Bounding an observable with 2-RDM conditions: 8 electrons in 7 orbitals of the molecule [AlH2][Cl]

The molecule AlClH₂ (SMILES [AlH2][Cl]). It lies in the yz plane. Bond lengths in Å: Al–H3, Al–H4 1.54. We keep 8 electrons in 7 atom-centred combinations of RHF/def2-SVP orbitals, and freeze the other 24. They are 1 = sp(Cl), 2 = sp(Al→H3), 3 = s(H3), 4 = sp(Al→H4), 5 = s(H4), 6 = py(Cl), 7 = px(Al).

H = Σ h_pq E_pq + ½ Σ (pq|rs)(E_pq E_rs − δ_qr E_ps), where E_pq = a_p†a_q + b_p†b_q, and a and b annihilate up and down electrons. Our bounds are for this finite model, defined by these rounded integrals, with h_pq = h_qp, (pq|rs) = (qp|rs) = (rs|pq) and all others zero. Repulsion integrals under 4 were replaced by their mean field. All energies are in millihartree.
h11 = −2956, h22 = −1939, h33 = −1990, h44 = −1939, h55 = −1990, h66 = −2629, h77 = −1863, h12 = 29, h13 = −16, h14 = 29, h15 = −16, h23 = −254, h24 = −76, h25 = −18, h26 = −56, h34 = −18, h35 = −9, h36 = 3, h45 = −254, h46 = 56, h56 = −3
(11|11) = 639, (11|22) = 191, (11|33) = 152, (11|44) = 191, (11|55) = 152, (11|66) = 503, (11|77) = 210, (22|22) = 395, (22|33) = 370, (22|44) = 305, (22|55) = 247, (22|66) = 218, (22|77) = 306, (33|33) = 786, (33|44) = 247, (33|55) = 201, (33|66) = 172, (33|77) = 256, (44|44) = 395, (44|55) = 370, (44|66) = 218, (44|77) = 306, (55|55) = 786, (55|66) = 172, (55|77) = 256, (66|66) = 536, (66|77) = 226, (77|77) = 308
(16|16) = 78, (17|17) = 9, (23|23) = 13, (24|24) = 28, (25|25) = 4, (27|27) = 44, (34|34) = 4, (45|45) = 13, (47|47) = 44
(11|12) = 5, (11|14) = 5, (11|23) = −7, (11|24) = −13, (11|25) = 5, (11|26) = −7, (11|34) = 5, (11|36) = 11, (11|45) = −7, (11|46) = 7, (11|56) = −11, (22|12) = −6, (22|16) = 4, (22|23) = 19, (22|24) = 20, (22|25) = 5, (22|26) = −4, (22|34) = −7, (33|13) = −4, (33|16) = 5, (33|23) = 10, (33|24) = 20, (33|25) = 4, (33|26) = −11, (33|34) = −24, (33|36) = 8, (33|45) = −6, (44|14) = −6, (44|16) = −4, (44|24) = 20, (44|25) = −7, (44|34) = 5, (44|45) = 19, (44|46) = 4, (55|15) = −4, (55|16) = −5, (55|23) = −6, (55|24) = 20, (55|25) = −24, (55|34) = 4, (55|45) = 10, (55|46) = 11, (55|56) = −8, (66|23) = −8, (66|24) = −17, (66|25) = 7, (66|34) = 7, (66|36) = 9, (66|45) = −8, (66|56) = −9, (77|24) = 19
(12|16) = −6, (13|16) = 4, (14|16) = 6, (15|16) = −4, (16|26) = −4, (16|46) = −4, (24|25) = −4, (24|34) = −4, (27|47) = 24

We want two-sided bounds on A = n1, the number of electrons in sp(Cl), in the lowest singlet. Which conditions matter for it? The variational 2-RDM (two-electron reduced density matrix) lower bound, or bootstrap, is a semidefinite program. Its unknowns are the one- and two-body moments (expectation values), and it minimizes ⟨H⟩ under conditions that the true state meets. The moments that it finds, the minimizer, need not be those of any state. They can be taken real, and averaged over spin rotations and the changes of orbitals' signs that leave H unchanged. We start with the sum rules ⟨N⟩ = 8, ⟨E_pq N⟩ = 8⟨E_pq⟩ and ⟨S²⟩ = 0, and with ⟨O†O⟩ ≥ 0 for every O that removes two electrons (the P condition), adds two (Q) or moves one (G). To bound A, we minimize ⟨A⟩ or ⟨−A⟩ instead, with the ceiling ⟨H⟩ ≤ −12295.50, which is just above the energy of multireference CISD (up to two electrons moved from 2111120, 2021120 or 2110220). We build several such CI states with the help of the exact eigenvector, and pick one with a small error. At each step we try further conditions, going on to larger ones, up to a limit, if none gains much. We shortlist them by their results, and from that list keep the cheapest that narrows the range at least two thirds as much as the best. Tables also give the gain in the energy bound.

For orbital 1, say, α1 = a1†a1, β1 = b1†b1, α1′ = 1 − α1, n1 = E11, m1 = 2 − n1, q1 = n1 − 1, S1 is its spin, and z1, s1 and d1 project on zero, single and double occupation. A configuration lists the number of electrons in each orbital. We compare with a trial state, here the lowest singlet eigenvector, at −12295.781. Its main configurations, with their weights rounded down, are 2111120 30.0%, 2021120 16.0%, 2110220 16.0%, 2020220 8.5%, 2112020 6.4%, 2201120 6.4%. Numbers are computed in floating point unless they are called proved. Proved bounds are rounded outwards. Unproved energies and gains can be off by 1 in their last digit, as we round them so that they add up. Working uses the printed numbers, an expectation value given without working uses the unrounded moments, and a 0 may be a small number rounded.

The trial state has ⟨A⟩ = 1.99396. Adding λA to H, made Hermitian, would change its energy by λ⟨A⟩ − ½χλ² to second order, with χ = 0.0125 per hartree. So actual states with a small extra energy g can shift ⟨A⟩ by about √(2χg). P, Q and G bound the energy by −12297.048, which is g = 1.548 below the ceiling, and that suggests a range of ±0.00622. Diagonalizing H + λA for all λ shows that actual singlet states within that g shift it by −0.00781 and +0.00461 at most.

Step 1. The range is 1.98577 to 1.99855, a width of 0.01278. We always look at the end that is further from the trial state's value. Here that is the lower end, the minimizer of ⟨A⟩. We show a few of the moments, rounded, in units of 10⁻⁴. We mostly pick ones that differ a lot from the trial state's, or that A or a test below depends on.
moment | meaning | trial state | minimizer
d7 | px(Al) doubly occupied | 13 | 34
m1 | holes in sp(Cl) | 60 | 142
n1 | electrons in sp(Cl) | 19940 | 19858
S2·S4 | spin correlation of sp(Al→H3) and sp(Al→H4) | −15 | 34
E21 | an electron from sp(Cl) to sp(Al→H3) | −566 | −835
E31n3 | an electron from sp(Cl) to s(H3), times electrons in s(H3) | 333 | 484
E32n7 | an electron from sp(Al→H3) to s(H3), times electrons in px(Al) | 11 | −21
Against the trial state, the minimizer changes the terms of H that move no electrons by +5.34. Among the others, it saves most on moving an electron from sp(Cl) to sp(Al→H3) (−1.89), then an electron from sp(Cl) to sp(Al→H4) (−1.89), then an electron from sp(Cl) to s(H3) (−0.90).

In the first two steps we search separately for broken equations ⟨[H, E_pq]⟩ = 0, and may reserve a numbered test for one of them, even if other kinds of test promise more. To find the other numbered tests, we scan thousands of simple inequalities at the minimizer, and pick a few that it breaks, favouring short ones with a large estimated gain.

(1) An eigenstate's energy doesn't change to first order when s(H3) is rotated into sp(Cl), so ⟨[H, E13]⟩ = 0. We write out the commutator's largest terms, with the moments as plain numbers, and add the others last.
⟨[H, E13]⟩ = ⟨−634 E31n3 + 32 E32 + 273 E21 + 16 − 179 E31 − 179 E31q2 + 6 E32m2 + …⟩ = −634(0.0484) + 32(0.94) + 273(−0.0835) + 16 − 179(0.0759) − 179(0.0237) + 6(0.5624) + (−1.61) ≈ −23.47, which is impossible.

Erdahl's T1 condition is ⟨O†O + OO†⟩ ≥ 0 for any sum O of products of three annihilators. The three-body terms cancel.
(2) This tests the amplitude for moving an electron from sp(Al→H3) to s(H3) with the T1 operators u = a3b3a7, v = b2a3a7 and w = a2b4a7, writing (u,v) for ⟨u†v + vu†⟩.
(u,u) = ⟨α3β3α7 + α3′β3′α7′⟩ = ⟨½ − ½ q3 − ½ s3 + ½ q3n7⟩ = 5000 − ½(1948) − ½(5712) + ½(−16) = 1162
(v,v) = ⟨β2α3α7 + β2′α3′α7′⟩ = ⟨¼ − ¼ q2 − ¼ q3 + ¼ q2q3 + ¼ q2n7 + ¼ q3n7 − ⅓ S2·S3 − ⅓ S2·S7 + ⅓ S3·S7⟩ = 2500 − ¼(−1560) − ¼(1948) + ¼(−4048) + ¼(−11) + ¼(−16) − ⅓(−4084) − ⅓(1) + ⅓(−1) ≈ 2745
(w,w) = ⟨α2β4α7 + α2′β4′α7′⟩ = ⟨¼ − ¼ q2 − ¼ q4 + ¼ q2q4 + ¼ q2n7 + ¼ q4n7 − ⅓ S2·S4 + ⅓ S2·S7 − ⅓ S4·S7⟩ = 2500 − ¼(−1560) − ¼(−1560) + ¼(110) + ¼(−11) + ¼(−11) − ⅓(34) + ⅓(1) − ⅓(1) ≈ 3291
(u,v) = ⟨b3†b2 − b3†b2α3 − b3†b2α7⟩ = ⟨½ E32 − ½ E32n3 − ⅓ E32n7 − ⅙ E72E37⟩ = ½(9400) − ½(5828) − ⅓(−21) − ⅙(11) ≈ 1791
(u,w) = ⟨a2†b4†b3a3⟩ = ⟨½ E23E43⟩ = ½(81) = 40.5
(v,w) = ⟨−a2†b4†b2a3⟩ = ⟨−⅙ E43 − ⅙ E43q2 − ⅓ E23E42⟩ = −⅙(299) − ⅙(−481) − ⅓(506) ≈ −138
For O = 20u − 13v − w, (O,O) = 400(1162) + 169(2745) + 3291 − 520(1791) − 40(40.5) + 26(−138) = −4532, which is impossible. The trial state gives 1537.

T2 is like T1, but for products of a creator followed by two annihilators.
(3) This tests the amplitude for moving an electron from sp(Al→H3) to sp(Al→H4) with the T2 operators u = E74a7, v = n7a4 and w = E72a7.
(u,u) = ⟨n7 − d7 − 2 S4·S7⟩ = 34
(v,v) = ⟨n7 + 2 d7⟩ = 138
(w,w) = ⟨n7 − d7 − 2 S2·S7⟩ = 34
(u,v) = ⟨−½ n7 − d7⟩ = −69
(u,w) = ⟨½ E42n7 + E72E47⟩ = −11
(v,w) = 0
For O = 4u + 2v + w, (O,O) = 16(34) + 4(138) + 34 + 16(−69) + 8(−11) + 4(0) = −62, which is impossible. The trial state gives 12.9.

T2′ extends T2 by letting each of its two squares add its own single annihilators, on any of the same orbitals, to O. Braces limit O to some orbitals. Three sets in braces give the orbitals for each of O's three factors. We can ask that a few orbitals have a positive reduced density matrix, with only the electron numbers and spins that the other orbitals can complete. Its higher moments are new unknowns, shared with any other condition on those orbitals. A triangle inequality says that the probabilities of an occupation pattern on three spin orbitals and of its opposite have a nonnegative sum. The Brillouin conditions are ⟨[H, E_pq]⟩ = 0, which holds in any eigenstate.
A condition's cost is its number of Lagrange multipliers: one for an equation or inequality, and r(r + 1)/2 for each spin block with r rows, which makes 3724 for P, Q and G.
To search for good orbitals for a type of condition, we estimate the gains of many choices for the end that we look at, solve with up to three of the most promising, and list the best for that end. Other candidates may just take the orbitals of a numbered test. In all we solve with 18 conditions, and list 10.
condition | cost | energy gain | least ⟨A⟩ | greatest ⟨A⟩ | width
(3) alone | 1 | 0.020 | 1.98582 | 1.99853 | 0.01271
(1) alone | 1 | 0.000 | 1.98744 | 1.99681 | 0.00937
(2) alone | 1 | 0.026 | 1.98587 | 1.99852 | 0.01265
Brillouin conditions | 21 | 0.000 | 1.98933 | 1.99445 | 0.00512
T1 on {7}{2,3}{3,4} | 34 | 0.054 | 1.98595 | 1.99849 | 0.01254
density matrix of {2,4,7} | 105 | 0.223 | 1.98648 | 1.99829 | 0.01181
T1 on {2,3,4,5} | 220 | 0.244 | 1.98643 | 1.99821 | 0.01178
T2′ on {2,4,7} | 606 | 0.063 | 1.98599 | 1.99849 | 0.01250
T2′ on {2,3,4}†{2,3,7}{2,3,7} | 675 | 0.122 | 1.98622 | 1.99842 | 0.01220
all triangle inequalities | 728 | 0.003 | 1.98577 | 1.99854 | 0.01277
The Brillouin conditions close 0% of the energy gap, but 60% of the range. We keep the Brillouin conditions.

Step 2. We look at the lower end, the minimizer of ⟨A⟩. The unit is now 10⁻⁵.
moment | meaning | trial state | minimizer
d7 | px(Al) doubly occupied | 129 | 448
n1 | electrons in sp(Cl) | 199396 | 198933
n7 | electrons in px(Al) | 259 | 936
S2·S4 | spin correlation of sp(Al→H3) and sp(Al→H4) | −155 | 324
E72E74 | electrons from sp(Al→H3) to px(Al) and from sp(Al→H4) to px(Al) | −1592 | −3107

(4) The spin of sp(Cl) can couple to px(Al) only while that holds one electron, and S1·S7 is −¾ in a singlet and ¼ in a triplet. So S1·S7 ≥ −¾ s7.
⟨¾ s7 + S1·S7⟩ = ¾(40) + (−52) = −22, which is impossible. The trial state gives 0.

(5) An odd number of electrons in sp(Cl) and py(Cl) leaves a net spin. With Y = m1 + m6 − 1 and T = S1 + S6 + 2 S7, Y + 2Tz is odd, so its square is at least 1, and averaging over rotations gives 3Y² + 4T² ≥ 3.
⟨Y²⟩ = ⟨1 − m1 − m6 + 2 z1 + 2 z6 + 2 m1m6⟩ = 100000 − 1067 − 6960 + 2(27) + 2(24) + 2(2) = 92079
⟨T²⟩ = ⟨¾ s1 + ¾ s6 + 3 s7 + 2 S1·S6 + 4 S1·S7 + 4 S6·S7⟩ = ¾(1014) + ¾(6912) + 3(40) + 2(−1) + 4(−52) + 4(−15) = 5794.5
⟨3Y² + 4T² − 3⟩ = 3(92079) + 4(5794.5) − 300000 = −585, which is impossible. The trial state gives 158.

We solve with 13 conditions, and list 7.
condition | cost | energy gain | least ⟨A⟩ | greatest ⟨A⟩ | width
(4) alone | 1 | 0.000 | 1.98934 | 1.99445 | 0.00511
(5) alone | 1 | 0.000 | 1.98936 | 1.99445 | 0.00509
T1 on {7}{3,5}{2,3,4,5} | 93 | 0.260 | 1.99033 | 1.99443 | 0.00410
(5) for every choice of orbitals | 105 | 0.000 | 1.98936 | 1.99445 | 0.00509
T1 on {2,3,4,5} | 220 | 0.245 | 1.98991 | 1.99443 | 0.00452
all triangle inequalities | 728 | 0.003 | 1.98934 | 1.99445 | 0.00511
T2 on {1,2,3,4,5}†{2,4}{3,5} | 1030 | 0.120 | 1.98996 | 1.99444 | 0.00448
We keep T1 on {7}{3,5}{2,3,4,5}.

Step 3. We look at the lower end, the minimizer of ⟨A⟩. The unit is now 10⁻⁴.
moment | meaning | trial state | minimizer
n1 | electrons in sp(Cl) | 19940 | 19903
S2·S4 | spin correlation of sp(Al→H3) and sp(Al→H4) | −15 | 58
S2·S5 | spin correlation of sp(Al→H3) and s(H4) | 7 | −50
E72² | a pair from sp(Al→H3) to px(Al) | −144 | −211
E72E74 | electrons from sp(Al→H3) to px(Al) and from sp(Al→H4) to px(Al) | −159 | −257

Doublet or quartet limits O to that spin.
We solve with 8 conditions, and list 4.
condition | cost | energy gain | least ⟨A⟩ | greatest ⟨A⟩ | width
density matrix of {2,4,7} | 105 | 0.143 | 1.99061 | 1.99441 | 0.00380
density matrices of {2,3,5}, {2,4,5}, {2,4,7} and {3,4,5} | 420 | 0.254 | 1.99095 | 1.99441 | 0.00346
T2′ on {3,4,5} | 606 | 0.008 | 1.99037 | 1.99443 | 0.00406
quartet T2 on {2,3,4,5,7} | 1275 | 0.270 | 1.99109 | 1.99440 | 0.00331
We keep the density matrices of {2,3,5}, {2,4,5}, {2,4,7} and {3,4,5}.

Step 4. We look at the lower end, the minimizer of ⟨A⟩.
moment | meaning | trial state | minimizer
n1 | electrons in sp(Cl) | 19940 | 19910
S2·S4 | spin correlation of sp(Al→H3) and sp(Al→H4) | −15 | 42
S2·S5 | spin correlation of sp(Al→H3) and s(H4) | 7 | −38
E46 | an electron from py(Cl) to sp(Al→H4) | −2026 | −2045
E72E74 | electrons from sp(Al→H3) to px(Al) and from sp(Al→H4) to px(Al) | −159 | −231

We solve with 11 conditions, and list 5.
condition | cost | energy gain | least ⟨A⟩ | greatest ⟨A⟩ | width
doublet T2 on {1,2,4,5,6}†{2,3}{3,4} | 630 | 0.009 | 1.99100 | 1.99441 | 0.00341
all triangle inequalities | 728 | 0.000 | 1.99095 | 1.99441 | 0.00346
density matrix of {2,3,4,5} | 902 | 0.280 | 1.99177 | 1.99437 | 0.00260
quartet T2 on {1,2,3,4,5} | 1275 | 0.165 | 1.99142 | 1.99439 | 0.00297
T1 on {2,4,5,7}{1,3,4,5,7}{2,3,4,5,7} | 2290 | 0.300 | 1.99199 | 1.99437 | 0.00238
We keep the density matrix of {2,3,4,5}.

Step 5. We look at the lower end, the minimizer of ⟨A⟩.
moment | meaning | trial state | minimizer
n1 | electrons in sp(Cl) | 19940 | 19918
n7 | electrons in px(Al) | 26 | 59
S2·S4 | spin correlation of sp(Al→H3) and sp(Al→H4) | −15 | 8
E26 | an electron from py(Cl) to sp(Al→H3) | 2026 | 2042
E46 | an electron from py(Cl) to sp(Al→H4) | −2026 | −2042

We solve with 15 conditions, and list 8.
condition | cost | energy gain | least ⟨A⟩ | greatest ⟨A⟩ | width
quartet T1 | 630 | 0.162 | 1.99214 | 1.99435 | 0.00221
all triangle inequalities | 728 | 0.000 | 1.99177 | 1.99437 | 0.00260
T1 on {1,2,3,4,5} | 875 | 0.100 | 1.99198 | 1.99436 | 0.00238
T1 on {3,5}{2,3,4,5}{1,2,4,5,6} | 1008 | 0.182 | 1.99216 | 1.99435 | 0.00219
T2′ on {1,2,3,6} | 2928 | 0.014 | 1.99185 | 1.99437 | 0.00252
T2 on {1,4,5}†{2,3,5}{1,3,4,5,6} | 3747 | 0.079 | 1.99201 | 1.99437 | 0.00236
all of T1 | 6958 | 0.347 | 1.99277 | 1.99430 | 0.00153
T2 on {1,2,3,4,5} | 9150 | 0.111 | 1.99214 | 1.99436 | 0.00222
We keep all of T1.

For comparison, we add whole conditions to P, Q and G in place of ours.
condition | cost | energy gap | width | width with the Brillouin conditions too
all of T1 | 6958 | 0.170 | 0.00677 | 0.00165
all of T2′ | 74781 | 0.007 | 0.00537 | 0.00109

For the conditions that we kept, the Lagrange multipliers write A and −A as constants plus terms with nonnegative expectation values (sum-of-squares certificates, too long to print). Rounding them and the trial state, checking in exact arithmetic and rounding the result outwards proves 1.99277 ≤ ⟨A⟩ ≤ 1.99431.